Lowest level of an octomino with repulsive and attractive walls

· A B ·
· C D E
F G H ·

In the union of these 8 unit squares, a particle has the energy ∫|∇ψ|² + ∮αψ², so that ∂ψ/∂n + αψ = 0 on the boundary. Here α = −1 along the bottom of FGH, the right of H and the right of E; and α = 0.5 on every other wall. Bound the lowest eigenvalue λ, in the continuum, and decide its sign. Also bound s = ∫ψ² over the walls with α = −1, for the normalized ground state.

Bounds are rounded outwards (lower ones down, upper ones up). Gaps and the bounds on s come from the printed numbers.

A constant ψ gives λ ≤ (0.5×9 − 1×5)/8 = −1/16. Along a straight run of squares, the energy per unit probability is at least the lowest level of an interval with the same length and end coefficients.

direction | runs | length | α at the ends | level ≥
along x | AB | 2 | 0.5, 0.5 | 0.426
along x | CDE, FGH | 3 | −1, 0.5 | −1.004
along y | ACG, BDH | 3 | −1, 0.5 | −1.004
along y | E | 1 | 0.5, 0.5 | 0.921
along y | F | 1 | −1, 0.5 | −1.184

No square's two runs are cheaper than F's, so slicing gives λ ≥ −2.188.

From above, try a piecewise bilinear ψ with these corner values:

 ·  0  0  0  ·
 ·  0  1  1  2
 1  1  3  4  1
 2  3  7 20  ·

Summed over A to H, ∫|∇ψ|² = (4 + 6 + 28 + 40 + 28 + 16 + 112 + 1038)/6 = 212 and ∫ψ² = (4 + 12 + 70 + 202 + 154 + 118 + 496 + 3084)/36 = 115. The integral of ψ² is 1190/3 where α = −1 and 40/3 where α = 0.5. So λ ≤ −178/115 ≤ −1.547.

Hersch's method gives each shared edge its own number p, and adds p∫ψ² over that edge to the energy on one side and −p∫ψ² on the other, which changes nothing in total. Each square then separates into intervals with these Robin coefficients at their ends (α at walls), and λ is at least the lowest square's level. The table gives each interval's two coefficients and its ground state, with rounded constants and coordinates measured within the square, and adds up the exact levels, each rounded down.

square | x ends: ground state | y ends: ground state | level ≥
A | (0.5, −0.06): cos(0.597x − 0.70) | (−1.4, 0.5): cosh(1.47(1−y) + 0.35) | 0.356 − 2.174 = −1.818
B | (0.06, 0.5): cos(0.703x − 0.085) | (−1.45, 0.5): cosh(1.52(1−y) + 0.34) | 0.494 − 2.316 = −1.822
C | (0.5, −0.87): cosh(0.955x + 0.58) | (−1.01, 1.4): sinh(0.955(1−y) + 0.83) | −0.912 − 0.913 = −1.825
D | (0.87, 1.23): cos(1.33x − 0.58) | (−1.88, 1.45): cosh(1.89(1−y) + 1.0) | 1.762 − 3.578 = −1.816
E | (−1.23, −1): cosh(1.66(1−x) − 0.70) | (0.5, 0.5): cos(0.960y − 0.48) | −2.743 + 0.921 = −1.822
F | (0.5, −0.72): cosh(0.790x + 0.75) | (−1, 0.5): cosh(1.09(1−y) + 0.50) | −0.624 − 1.184 = −1.808
G | (0.72, −0.87): cosh(0.903x + 1.1) | (−1, 1.01): sinh(0.998(1−y) + 2.6) | −0.816 − 0.997 = −1.813
H | (0.87, −1): cosh(1.02x + 1.3) | (−1, 1.88): sinh(0.884(1−y) + 0.51) | −1.043 − 0.782 = −1.825

Hence λ ≥ −1.825, set by C and H. Subdividing tightens this. Each row below uses the optimal p on its grid for the lower bound, and Rayleigh–Ritz with piecewise biquadratic functions for the upper one. The best trial state's kinetic energy is 2.22. Graded parts grow as 1:3:5:… from both ends.

parts per side | numbers p | functions | lower | upper | gap/kinetic energy | time
1 | 9 | 47 | −1.822 | −1.739 | 3.7% | 9 ms
2 equal | 50 | 157 | −1.795 | −1.756 | 1.8% | 10 ms
4 graded | 228 | 569 | −1.775 | −1.763 | 0.54% | 30 ms
8 graded | 968 | 2161 | −1.7681 | −1.7652 | 0.13% | 80 ms
16 graded | 3984 | 8417 | −1.76618 | −1.76543 | 0.034% | 0.4 s

The attraction pulls λ below zero, which the constant trial state is the first to prove.

If α = −1 is changed to β, the old ground state shows that the new level is at most −1.76543 + (β + 1)s.

β | lower | upper | hence
−1.5 | −4.3171 | −4.3157 | s ≤ 5.11
−1.1 | −2.1912 | −2.1897 | s ≤ 4.26
−0.9 | −1.3864 | −1.3851 | s ≥ 3.79
−0.5 | −0.28301 | −0.28240 | s ≥ 2.96

The best biquadratic trial state has s = 4.02, with 57.2% along the bottom of FGH, 42.3% along the right of H and 0.5% along the right of E.